Tangent bounds for a 2D quantum dot with 14 electrons (7 up, 7 down) at coupling 2

In the 2D continuum and in oscillator units, 14 electrons (7 up, 7 down) have H = Σ (pᵢ² + rᵢ²)/2 + Σ 2/rᵢⱼ, with 91 pairs. Bound the lowest energy E.

Final and intermediate bounds are rounded outwards (lower ones down, upper ones up), with their coefficients rounded in the safe direction. Gaps come from the printed bounds.

1. No repulsion. The shells hold 1, 2, 3, 1 up and 1, 2, 3, 1 down, with 22 quanta in all, so E ≥ 22 + 14 = 36.

2. One tangent. 1/r is convex in r², so 1/r ≥ 3/(2d) − r²/(2d³) for any d > 0, which leaves a solvable oscillator. The sum of rᵢⱼ² is the particle number times the sum of squared distances from the centre of mass, so only the relative modes soften, to a frequency Ω. Here Ω² = 1 − 28/d³ and the constant is 273/d. Filling shells, the relative modes give at least 35Ω. At and near the optimized d:
d = 3.3: Ω = √(1 − 28/3.3³) ≥ 0.4699 and E ≥ 1 + 35·0.4699 + 273/3.3 ≥ 100.17
d = 4.2: Ω = √(1 − 28/4.2³) ≥ 0.7887 and E ≥ 1 + 35·0.7887 + 273/4.2 ≥ 93.60

3. A determinant. Fill the unit oscillator's orbitals, labelled by right and left circular quanta: (0,0) (1,0) (0,1) (2,0) (1,1) (0,2) (3,0) for both spins. The pair distribution follows from the form factors ⟨a|e^(ik·r)|b⟩, quoted without e^(−x/2), where x = k²/2. Each mode contributes the Laguerre polynomial Lₙ(y) on the diagonal, and the squared modulus (m!/n!)y^(n−m)[Lₘ^(n−m)(y)]² between m < n quanta, with y = x/2.
The diagonal form factors sum to 14 − 11x + 7x²/4 − x³/24, whose square is 196 − 308x + 170x² − 119x³/3 + 191x⁴/48 − 7x⁵/48 + x⁶/576.
Exchange removes the sum of all squared moduli, 7 + 19x²/4 − x³ + 47x⁴/192 + x⁵/192 + x⁶/2304 (each spin).
Halving the rest, Σ⟨e^(ik·rᵢⱼ)⟩ = (91 − 154x + 321x²/4 − 113x³/6 + 335x⁴/192 − 5x⁵/64 + x⁶/2304)e^(−x). By Fourier transformation, xʲe^(−x) adds to ⟨rˢ⟩ the Gaussian's value times (−s/2)(1 − s/2)…(j − 1 − s/2).
In Σ⟨1/rᵢⱼ⟩ the powers of x count as 1, 1/2, 3/4, 15/8, … times √(π/2), which gives (91 − 77 + 963/16 − 565/16 + 11725/1024 − 4725/2048 + 1155/16384)·√(π/2) ≤ 60.271.
No particle can lose a quantum, so the centre of mass is in its ground state, and the relative motion has the oscillator energy 22 + 13 = 35, half of it kinetic.

4. The upper bound. Stretching only the relative coordinates by t gives ⟨H⟩ ≤ 1 + 35/(2t²) + 35t²/2 + 120.55/t. At t = 1.6, E ≤ 127.98.

Result: 100.17 ≤ E ≤ 127.98. The gap is 30.2% of the trial energy's rise above step 1, 91.98. The trial state's pairs have an rms distance of 1.6·√(14·35/91) ≈ 3.71 and a mean 1/r of 0.414, where step 2's tangent at d = 3.3 credits them with 0.263.

The single tangent and the same determinant at other couplings, with gaps relative to the upper bound's rise above 36:
Coupling 0.4: 50.895 ≤ 1 + 35·√(1 − 5.6/2.57³) + 54.6/2.57 ≤ E ≤ 1 + (35/2)(1.16² + 1/1.16²) + 24.1084/1.16 ≤ 58.337, a gap of 33.3%
Coupling 1.2: 77.11 ≤ 1 + 35·√(1 − 16.8/3³) + 163.8/3 ≤ E ≤ 1 + (35/2)(1.4² + 1/1.4²) + 72.3252/1.4 ≤ 95.89, a gap of 31.4%
Coupling 3: 126.14 ≤ 1 + 35·√(1 − 42/3.7³) + 409.5/3.7 ≤ E ≤ 1 + (35/2)(1.8² + 1/1.8²) + 180.813/1.8 ≤ 163.56, a gap of 29.3%
Coupling 5: 171.97 ≤ 1 + 35·√(1 − 70/4.25³) + 682.5/4.25 ≤ E ≤ 1 + (35/2)(2.1² + 1/2.1²) + 301.355/2.1 ≤ 225.65, a gap of 28.3%
Coupling 10: 267.3 ≤ 1 + 35·√(1 − 140/5.26³) + 1365/5.26 ≤ E ≤ 1 + (35/2)(2.6² + 1/2.6²) + 602.71/2.6 ≤ 353.8, a gap of 27.2%

Second case. 14 electrons (7 up, 7 down) have H = Σ (pᵢ² + rᵢ²)/2 + Σ 1/(4rᵢⱼ), with 91 pairs.

1. No repulsion. As in the last case.

2. One tangent. Here Ω² = 1 − 3.5/d³ and the constant is 34.125/d. Filling shells, the relative modes give at least 35Ω. At and near the optimized d:
d = 2.2: Ω = √(1 − 3.5/2.2³) ≥ 0.8193 and E ≥ 1 + 35·0.8193 + 34.125/2.2 ≥ 45.186
d = 2.5: Ω = √(1 − 3.5/2.5³) ≥ 0.8809 and E ≥ 1 + 35·0.8809 + 34.125/2.5 ≥ 45.481
d = 3.1: Ω = √(1 − 3.5/3.1³) ≥ 0.9394 and E ≥ 1 + 35·0.9394 + 34.125/3.1 ≥ 44.887

3. A determinant. As in the last case.

4. The upper bound. Stretching only the relative coordinates by t gives ⟨H⟩ ≤ 1 + 35/(2t²) + 35t²/2 + 15.068/t. At t = 1.1, E ≤ 50.336.

Result: 45.481 ≤ E ≤ 50.336. The gap is 33.9% of the trial energy's rise above step 1, 14.336. The trial state's pairs have an rms distance of 1.1·√(14·35/91) ≈ 2.55 and a mean 1/r of 0.602, where step 2's tangent at d = 2.5 credits them with 0.392.

The single tangent and the same determinant at other couplings, with gaps relative to the upper bound's rise above 36:
Coupling 0.05: 37.9472 ≤ 1 + 35·√(1 − 0.7/2.35³) + 6.825/2.35 ≤ E ≤ 1 + (35/2)(1.02² + 1/1.02²) + 3.01355/1.02 ≤ 38.9820, a gap of 34.7%
Coupling 0.15: 41.763 ≤ 1 + 35·√(1 − 2.1/2.4³) + 20.475/2.4 ≤ E ≤ 1 + (35/2)(1.06² + 1/1.06²) + 9.04065/1.06 ≤ 44.767, a gap of 34.3%
Coupling 0.375: 50.006 ≤ 1 + 35·√(1 − 5.25/2.55³) + 51.1875/2.55 ≤ E ≤ 1 + (35/2)(1.15² + 1/1.15²) + 22.601625/1.15 ≤ 57.030, a gap of 33.4%
Coupling 0.625: 58.682 ≤ 1 + 35·√(1 − 8.75/2.7³) + 85.3125/2.7 ≤ E ≤ 1 + (35/2)(1.24² + 1/1.24²) + 37.669375/1.24 ≤ 69.668, a gap of 32.6%
Coupling 1.25: 78.63 ≤ 1 + 35·√(1 − 17.5/3³) + 170.625/3 ≤ E ≤ 1 + (35/2)(1.42² + 1/1.42²) + 75.33875/1.42 ≤ 98.03, a gap of 31.3%